Three electrons in a harmonic trap with a barrier, in one dimension

Three electrons (ħ = m = 1) move in the continuum on the whole line, in the potential v(x) = 0.25x² + 2 exp(−x²/0.25). They have the softened Coulomb repulsion w(r) = 2/√(r² + 0.25). E is the lowest doublet, and E′ the lowest quartet.

Bounds, including those on v, orbital energies and Onsager's cost, are rounded outwards (lower ones down, upper ones up). Gaps come from the printed numbers.

Cutting the line at ±7 with Neumann conditions can only lower E, and v ≥ 12.250 outside. With one, two or three electrons out there, their repulsion dropped and the rest bounded as below, the energy is at least 2.871 + 12.250 = 15.121, 0.901 + 2 × 12.250 = 25.401 or 3 × 12.250 = 36.750. So a lower bound for |x| < 7 holds on the whole line, up to 15.121.

Inside the cuts, orbitals 1 to 5 have energies of at least 0.901, 1.158, 2.130, 2.590, 3.421. Dropping w gives E ≥ 2 × 0.901 + 1.158 = 2.960.

Onsager: w is positive definite, so the three electrons with countercharges 0.8, 0.8 and 0.8 at −2, 0 and 2 have energy ≥ 0, self-terms included. In place of their repulsion, v gains 0.8w(|x + 2|) + 0.8w(|x|) + 0.8w(|x − 2|), at a cost of ½(3 + 0.8² + 0.8² + 0.8²)w(0) + 1.28w(2) + 0.64w(4) ≤ 11.400. The new levels inside the cuts give E ≥ 2 × 4.638 + 4.801 − 11.400 = 2.677, worse than dropping w.

A preliminary trial state gives E ≤ 6.76. Bazley's inequality w ≥ P[P(w + c)⁻¹P]⁻¹P − c holds for any projection P and shift c > 0. If P keeps the orbital products with energy under the cutoff 6.76 + 3c, all others stay at or above 6.76, and a finite matrix gives the bound. Projected singly, the pairs in the orbitals (1,1,2), even or odd under exchange, would trade means for harmonic means:
pair | number | ⟨w⟩ | 1/⟨1/(w + 0.5)⟩ − 0.5
(1,1) even | 1 | 1.833 | 1.399
(1,2) odd | 1.5 | 1.711 − 0.809 ≈ 0.902 | 0.824
(1,2) even | 0.5 | 1.711 + 0.809 ≈ 2.520 | 2.157
First order is about 2.960 + 1.833 + 1.5 × 0.902 + 0.5 × 2.520 ≈ 7.406. The cutoff 8.26 keeps 64 doublets and gives 6.741. The best trial state's main configurations in the first eight orbitals have these uncertified weights.
orbitals | energy | in that matrix's lowest state | in the best trial state
(1,1,2) | 2 × 0.901 + 1.158 = 2.960 | 0.6620 | 0.6496
(1,2,3) | 0.901 + 1.158 + 2.130 = 4.189 | 0.1189 | 0.1191
(1,1,4) | 2 × 0.901 + 2.590 = 4.392 | 0.1105 | 0.1120
(1,2,5) | 0.901 + 1.158 + 3.421 = 5.480 | 0.0308 | 0.0340
(1,3,4) | 0.901 + 2.130 + 2.590 = 5.621 | 0.0265 | 0.0280
(2,3,3) | 1.158 + 2 × 2.130 = 5.418 | 0.0182 | 0.0192
(2,2,4) | 2 × 1.158 + 2.590 = 4.906 | 0.0113 | 0.0118
all others | – | 0.0218 | 0.0263

Rayleigh–Ritz with walls at ±7 gives upper bounds, and gaps are relative to w's effect, 3.79.
c | cutoff | Neumann states | lower | upper | gap | time
0.5 | 8.26 | 64 | 6.741 | 6.758 | 0.45% | 30 ms
1.5 | 11.26 | 185 | 6.7491 | 6.7535 | 0.12% | 50 ms
3 | 15.76 | 559 | 6.7512 | 6.7526 | 0.037% | 0.16 s
5 | 21.76 | 1473 | 6.75188 | 6.75227 | 0.010% | 1.2 s
At the fixed cutoff 15.76, c = 0.15 gives 6.7493, c = 1.5 gives 6.7506, c = 3 gives 6.7512 and c = 3.3 gives only the omitted states' 15.76 − 3 × 3.3 = 5.86. Altogether 6.75188 ≤ E ≤ 6.75227.

The same method encloses the other state.
state | bound without w (inside the cuts) | main orbitals and weight | lower | upper | minus E
lowest quartet | 4.189 | (1,2,3), 83% | 7.07508 | 7.07521 | [0.32281, 0.32333]

Other repulsions give:
w | E | E′ − E
0.2/√(r² + 0.25) | [3.39934, 3.39960] | [1.10494, 1.10524]
0.5/√(r² + 0.25) | [4.0304, 4.0315] | [0.93262, 0.93384]
1/√(r² + 0.25) | [5.0174, 5.0193] | [0.68132, 0.68348]
3/√(r² + 0.25) | [8.19840, 8.19916] | [0.13750, 0.13916]